Energy bounds for the spin-½ Ising–XX chain with bonds from the substitution A → AB, B → BAAA

An infinite chain has spins Sₙ of length ½ (ħ = 1). A bond of type A adds 0.5 SᶻₙSᶻₙ₊₁ to H, and one of type B adds SˣₙSˣₙ₊₁ + SʸₙSʸₙ₊₁. The letters are those of the infinite word that A → AB, B → BAAA generates. Bound the ground-state energy per site, e.

Bounds are rounded outwards (lower ones down, upper ones up). Gaps come from the printed bounds.

The word begins ABBAAABAAAABABABBAAAABAB. The letter counts transform by [[1, 3], [1, 1]], with leading eigenvalue 1 + √3, so A and B have frequencies (3 − √3)/2 and (−1 + √3)/2. Counting longer words in the substituted ones gives theirs likewise. Share each term equally among the windows of three spins that hold it. H is the sum of the windows' operators, so e is at least the mean of their lowest levels.

bonds | frequency | operator | lowest level
AA | (−1 + √3)/2 | 0.25 Sᶻ₁Sᶻ₂ + 0.25 Sᶻ₂Sᶻ₃ | −0.125
AB | 2 − √3 | 0.25 Sᶻ₁Sᶻ₂ + 0.5 (Sˣ₂Sˣ₃ + Sʸ₂Sʸ₃) | −√17/16 ≈ −0.2577
BA | 2 − √3 | 0.5 (Sˣ₁Sˣ₂ + Sʸ₁Sʸ₂) + 0.25 Sᶻ₂Sᶻ₃ | −√17/16 ≈ −0.2577
BB | (−5 + 3√3)/2 | 0.5 (Sˣ₁Sˣ₂ + Sʸ₁Sʸ₂) + 0.5 (Sˣ₂Sˣ₃ + Sʸ₂Sʸ₃) | −√2/4 ≈ −0.3536

So e ≥ −0.2186.

On four spins equal shares give −0.2140. Shares may depend on the word, if they still add up along the chain. These optimized and rounded ones do better:

bonds | frequency | operator | lowest level
AAA | (−3 + 2√3)/2 | 0.5 Sᶻ₂Sᶻ₃ | −0.125
AAB | (2 − √3)/2 | 0.3 Sᶻ₂Sᶻ₃ + 0.1 (Sˣ₃Sˣ₄ + Sʸ₃Sʸ₄) | −√13/40 ≈ −0.0901
ABA | (9 − 5√3)/2 | 0.2 Sᶻ₁Sᶻ₂ + 0.8 (Sˣ₂Sˣ₃ + Sʸ₂Sʸ₃) + 0.2 Sᶻ₃Sᶻ₄ | −√17/10 ≈ −0.4123
ABB | (−5 + 3√3)/2 | 0.2 Sᶻ₁Sᶻ₂ + 0.5 (Sˣ₂Sˣ₃ + Sʸ₂Sʸ₃) + 0.4 (Sˣ₃Sˣ₄ + Sʸ₃Sʸ₄) | −0.3444
BAA | (2 − √3)/2 | 0.1 (Sˣ₁Sˣ₂ + Sʸ₁Sʸ₂) + 0.3 Sᶻ₂Sᶻ₃ | −√13/40 ≈ −0.0901
BAB | (2 − √3)/2 | 0.1 (Sˣ₁Sˣ₂ + Sʸ₁Sʸ₂) + 0.1 Sᶻ₂Sᶻ₃ + 0.1 (Sˣ₃Sˣ₄ + Sʸ₃Sʸ₄) | −√17/40 ≈ −0.1031
BBA | (−5 + 3√3)/2 | 0.4 (Sˣ₁Sˣ₂ + Sʸ₁Sʸ₂) + 0.5 (Sˣ₂Sˣ₃ + Sʸ₂Sʸ₃) + 0.2 Sᶻ₃Sᶻ₄ | −0.3444

So e ≥ −0.2046.

On five spins equal shares give −0.2092. These optimized and rounded ones do better:

bonds | frequency | operator | lowest level
AAAA | (−5 + 3√3)/2 | 0.2 Sᶻ₂Sᶻ₃ + 0.3 Sᶻ₃Sᶻ₄ | −0.125
AAAB | (2 − √3)/2 | 0.1 Sᶻ₂Sᶻ₃ | −0.025
AABA | (9 − 5√3)/4 | 0.1 Sᶻ₁Sᶻ₂ + 0.4 Sᶻ₂Sᶻ₃ + 0.5 (Sˣ₃Sˣ₄ + Sʸ₃Sʸ₄) + 0.1 Sᶻ₄Sᶻ₅ | −(1 + 5√5)/40 ≈ −0.3045
AABB | (−5 + 3√3)/4 | 0.1 Sᶻ₁Sᶻ₂ + 0.5 Sᶻ₂Sᶻ₃ + 0.7 (Sˣ₃Sˣ₄ + Sʸ₃Sʸ₄) + 0.4 (Sˣ₄Sˣ₅ + Sʸ₄Sʸ₅) | −0.4814
ABAA | (7 − 4√3)/2 | 0.1 Sᶻ₁Sᶻ₂ + 0.5 (Sˣ₂Sˣ₃ + Sʸ₂Sʸ₃) + 0.4 Sᶻ₃Sᶻ₄ + 0.1 Sᶻ₄Sᶻ₅ | −(1 + 5√5)/40 ≈ −0.3045
ABAB | (2 − √3)/2 | 0.1 Sᶻ₁Sᶻ₂ + 0.4 (Sˣ₂Sˣ₃ + Sʸ₂Sʸ₃) + 0.1 Sᶻ₃Sᶻ₄ | −√17/20 ≈ −0.2062
ABBA | (−5 + 3√3)/2 | 0.2 (Sˣ₂Sˣ₃ + Sʸ₂Sʸ₃) + 0.3 (Sˣ₃Sˣ₄ + Sʸ₃Sʸ₄) + 0.3 Sᶻ₄Sᶻ₅ | −0.2201
BAAA | (2 − √3)/2 | 0.2 Sᶻ₃Sᶻ₄ | −0.05
BABA | (9 − 5√3)/4 | 0.1 (Sˣ₁Sˣ₂ + Sʸ₁Sʸ₂) + 0.2 Sᶻ₂Sᶻ₃ + 0.5 (Sˣ₃Sˣ₄ + Sʸ₃Sʸ₄) + 0.1 Sᶻ₄Sᶻ₅ | −0.3056
BABB | (−5 + 3√3)/4 | 0.1 (Sˣ₁Sˣ₂ + Sʸ₁Sʸ₂) + 0.3 Sᶻ₂Sᶻ₃ + 0.7 (Sˣ₃Sˣ₄ + Sʸ₃Sʸ₄) + 0.4 (Sˣ₄Sˣ₅ + Sʸ₄Sʸ₅) | −0.4640
BBAA | (−5 + 3√3)/2 | 0.1 (Sˣ₁Sˣ₂ + Sʸ₁Sʸ₂) + 0.3 (Sˣ₂Sˣ₃ + Sʸ₂Sʸ₃) + 0.2 Sᶻ₃Sᶻ₄ + 0.1 Sᶻ₄Sᶻ₅ | −0.1969

So e ≥ −0.2000.

From above, cut the chain into blocks in symmetrized ground states, so that cut bonds average to zero. For example, open blocks have ground energies −0.125 for A, −0.500 for B, −0.375 for AAA, −0.640 for AAB, −0.559 for ABA, −0.782 for ABB and −1.008 for BAB. Optimized cuts give e ≤ −0.158 for blocks of up to 2 spins, −0.184 for 4, −0.1917 for 6, −0.1924 for 8, −0.1944 for 10, −0.1952 for 12 and −0.1954 for 14. With up to six, the main blocks are BBAAA (37% of the spins), BABAB (22%) and BAAA (18%). After 7 substitutions A and B become blocks of 896 and 1552 spins that tile the chain with the frequencies of A and B. On them, matrix-product states of bond dimension 16 have energies of at most −176.79 and −306.67, so the mean energy over the mean length gives e ≤ −0.19745.

In the optimized lower bounds below, each window may pass to the next any operator on their common spins, which can beat the shares printed above. A gap is the distance to −0.19745, as a fraction of |e| ≈ 0.19745.

spins | words | equal shares | gap | optimized | gap | time
3 | 4 | −0.2186 | 11% | −0.2186 | 11% | 0.2 s
4 | 7 | −0.2140 | 8.4% | −0.2009 | 1.7% | 0.6 s
5 | 11 | −0.2092 | 6.0% | −0.19845 | 0.51% | 1 s
6 | 15 | −0.2072 | 4.9% | −0.19827 | 0.42% | 3 s

Hence −0.19827 ≤ e ≤ −0.19745. The lower bound comes from the optimized windows of six spins in this table, by a separate certificate that is not printed.